A one-dimensional cluster A₃B with contact forces

The real line holds three bosons A of mass 3 and one particle B of mass 4. H = Σpᵢ²/2mᵢ + Σgᵢⱼδ(xᵢ − xⱼ) over six pairs (ħ = 1), where g(AA) = 0 and g(AB) = −1. Is A₃B stable, and where is the bottom E of its spectrum?

Decimal bounds, including those on the margin of stability, are rounded outwards (lower ones down, upper ones up). Percentages come from the printed bounds.

A pair of reduced mass μ has the cusp exp(−κ|x|), with κ = −μg: κ(AA) = 0 × 3/2 = 0 and κ(AB) = 1 × 12/7 = 12/7. So AB is bound at −½ × 12/7 × 1 = −6/7.

Hall–Post: the internal kinetic energy is the sum of the pairs' relative ones with weights (mᵢ + mⱼ)/13, and each weight divides that pair's energy. That gives E ≥ −3 × (6/7)/(7/13) = −234/49 ≥ −4.7756.

Barta: E is at least the least Hψ/ψ of any positive ψ. The product ψ of the six cusps cancels every δ, and decays in each gap at the rate a = Σκ of the pairs spanning it. With vᵢ = −∂ᵢ ln ψ/mᵢ, the two orderings up to reflection have
ordering | a | v | Hψ/ψ = −Σ½mv² | probability
AAAB | 12/7, 24/7, 36/7 | −4/7, −4/7, −4/7, 9/7 | −24/49 − 24/49 − 24/49 − 162/49 = −234/49 | 1/4
AABA | 12/7, 24/7, 12/7 | −4/7, −4/7, 3/7, 4/7 | −24/49 − 24/49 − 18/49 − 24/49 = −90/49 | 3/4
The least value, in AAAB, proves E ≥ −234/49 ≥ −4.7756. The probabilities go as 1/Πa, and averaging gives E ≤ −18/7 ≤ −2.5714.

The v need not be a gradient. Squaring ∂ᵢ + mᵢvᵢ proves E ≥ −max Σ½mv² whenever the separation speeds of two neighbours, before and after their exchange, add up to at least −2g: 0 for AA and 2 for AB. The optimum rounds to this, with v reversed and negated in mirror images.
ordering | v | Σ½mv²
AAAB | −0.44, −0.44, −0.44, 0.98 | 2.792
AABA | −0.67, −0.67, 0.33, 0.91 | 2.80665
In AABA, for instance, AA has 2 × 0 = 0, AB has 1 + 1 = 2 with ABAA and BA has 0.58 + 1.42 = 2 with AAAB. Hence E ≥ −2.80665.

For an upper bound, let the rate in a gap depend freely on the two groups that it separates: a = 2.1 for A–A₂B, 4.5 for B–A₃ and 3.6 for A₂–AB.
ordering | probability | v | Σ½mv² | contacts Σga
AAAB | 0.3182 | −0.7, −0.5, −0.3, 1.125 | 3.776 | −4.5
AABA | 0.6818 | −0.7, −0.5, 0.375, 0.7 | 2.126 | −3.6 − 2.1 = −5.7
The unrounded entries give E ≤ −2.6669, and sums of 3, 8 and 24 such functions, with identical particles told apart and then symmetrized, give −2.6983, −2.7089 and −2.7118 (1.2 s).

Against E ≤ −2.7118, relative gaps are 76% for Hall–Post, 76% for Barta and 3.3% for the unrounded v, whose bound is −2.8007 (9 ms). Uncertified, the optimum's multipliers (and the trial state) give probability 0.592 (0.653) to AABA and 0.408 (0.347) to AAAB, while ⟨δ⟩ is 0.93 (1.03) for AA and 1.87 (1.81) for AB.

The same bound on the fragments gives thresholds of at least −1.8012 for A + A₂B, −6/7 for A₂ + AB and 0 for B + A₃. So A₃B is stable, by at least 0.9106, or about 34% of |E|.